Freezing one spin at a time: a lower bound for an acyclic C₁₁H₁₃ anion in the Hubbard model

The neutral parent is C₁₁H₁₃, with the SMILES [CH2]C(C(=C)C=C)=C(C=C)C=C. Its 11 carbons, numbered in that order, have one π orbital each, and the 10 bonds are 1–2–3–4, 5–6, 7–8–9, 10–11, 2–7, 3–5 and 7–10. The Hamiltonian is H = −t Σ hᵢⱼ + U Σ nᵢ↑nᵢ↓, where hᵢⱼ = Σσ (c†ᵢσ cⱼσ + h.c.) hops along a bond. Here t = 1 and U = 6, so energies are in units of t.

We bound E₀, the lowest energy of this finite lattice model with 12 π electrons, from below using only 11×11 matrices.

Bounds are rounded outwards (lower ones down, upper ones up), unless marked “about”. Gaps and percentages come from the printed numbers.

The Hückel levels are ±2.214, ±1.675, ±1 (twice), ±0.539 and 0, so 12 free electrons close a shell below a gap of 0.539. Minimizing the one-body part and the interaction separately gives about −6.86. From above, the best determinant found, which breaks spin symmetry with |n↑ − n↓| up to 0.94, gives 1.813 and a Lanczos vector of spin 0 over 213,444 determinants gives E₀ ≤ 0.260, a correlation energy of 1.553.

Every multiplet has a state with six electrons of each spin. Write H = H↑ + H↓, where H↑ has the up spins' one-body terms and half of the interaction. The down electrons don't move in H↑ (a Falicov–Kimball model), so its minimum is found by freezing them on six atoms, raising those by 3, and filling the lowest six levels. H↓ has the same minimum. There are 462 patterns, in 280 symmetry classes, and all were bounded in interval arithmetic in 0.02 s. These are the lowest eight and the highest two. A bond is cut if just one of its ends holds a frozen electron.

frozen on | equivalent patterns | bonds cut | moving electrons there | energy ≥
{2, 3, 4, 5, 8, 10} | 1 | 7 | 1.42 | −0.4895
{2, 4, 5, 7, 8, 10} | 1 | 7 | 1.41 | −0.4465
{2, 3, 6, 7, 8, 10} | 1 | 6 | 1.40 | −0.3786
{2, 3, 5, 6, 8, 10} | 1 | 7 | 1.42 | −0.3629
{1, 2, 3, 6, 8, 10} | 1 | 8 | 1.45 | −0.3293
{2, 3, 4, 6, 8, 10} | 1 | 8 | 1.45 | −0.3235
{2, 3, 4, 5, 9, 10} | 2 | 6 | 1.41 | −0.3222
{1, 2, 3, 5, 8, 10} | 1 | 7 | 1.41 | −0.2962
{1, 2, 8, 9, 10, 11} | 1 | 4 | 1.43 | 0.7621
{5, 6, 8, 9, 10, 11} | 1 | 3 | 1.52 | 0.8550

With {2, 3, 4, 5, 8, 10} frozen, the filled levels are −1.021, −0.355, −0.303 (twice), 0 and 1.492, and the next is 3.117. Before rounding, the filled levels add up to the table's first energy, so E₀ ≥ 2×(−0.4895) = −0.9790. That closes 83% of the distance from −6.86 to the upper bound and leaves 80% of the correlation energy.

Nothing yet makes the frozen and the moving electrons share one density, as the two spins do at Sᶻ = 0 in any multiplet. Adding Σ wᵢ(nᵢ↑ − nᵢ↓) to H↑ and subtracting it from H↓ leaves H unchanged, and keeps the halves mirror images. A moving electron now pays wᵢ and a frozen one −wᵢ. The table gives mean densities per spin and atom for the pattern above, each rounded on its own, and tuned values of w, with w₁ = 0.

equivalent atoms | frozen | moving | trial state | w
1 | 0 | 0.94 | 0.55 | 0
2 | 1 | 0.21 | 0.58 | −0.16
3 | 1 | 0.53 | 0.53 | −0.18
4 | 1 | 0.22 | 0.51 | 0
5 | 1 | 0.21 | 0.51 | −0.1
6 | 0 | 0.93 | 0.50 | −0.01
7 | 0 | 0.85 | 0.63 | −0.15
8, 10 | 1 | 0.13 | 0.56 | −0.11
9, 11 | 0 | 0.93 | 0.54 | −0.01

lowest patterns now | bonds cut | filled levels' sum ≥ | Σw over the pattern | energy ≥
{3, 5, 6, 7, 9, 11} | 7 | −0.6494 | −0.46 | −0.1894
{2, 4, 5, 6, 9, 10} | 8 | −0.5751 | −0.39 | −0.1851
{3, 6, 7, 8, 9, 11} | 7 | −0.6535 | −0.47 | −0.1835
{2, 4, 6, 7, 8, 10} | 6 | −0.7226 | −0.54 | −0.1826
{1, 3, 5, 6, 7, 9} | 7 | −0.6317 | −0.45 | −0.1817
{2, 3, 4, 5, 9, 10} | 6 | −0.7414 | −0.56 | −0.1814

So E₀ ≥ 2×(−0.1894) = −0.3788, and the gap shrinks by 48%, to 41% of the correlation energy. For other U and electron numbers N the same steps give:

U | N | a lowest pattern at w = 0 | bonds cut | E₀ ≥ | with tuned w | E₀ ≤ (determinant)
−4 | 12 | {1, 3, 6, 7, 9, 11} | 10 | −30.691 | −30.402 | −28.639
0.5 | 12 | {2, 3, 4, 5, 8, 10} | 7 | −11.419 | −11.288 | −11.203
2 | 12 | {2, 3, 4, 5, 8, 10} | 7 | −7.775 | −7.372 | −6.300
4 | 12 | {2, 3, 4, 5, 8, 10} | 7 | −4.029 | −3.483 | −1.487
8 | 12 | {2, 3, 4, 5, 8, 10} | 7 | 1.703 | 2.289 | 4.496
16 | 12 | {2, 3, 4, 5, 8, 10} | 7 | 10.981 | 11.470 | 13.375
6 | 10 | {1, 6, 7, 9, 11} | 7 | −6.979 | −6.379 | −4.187
6 | 14 | {2, 3, 5, 7, 8, 9, 10} | 4 | 8.830 | 9.679 | 12.315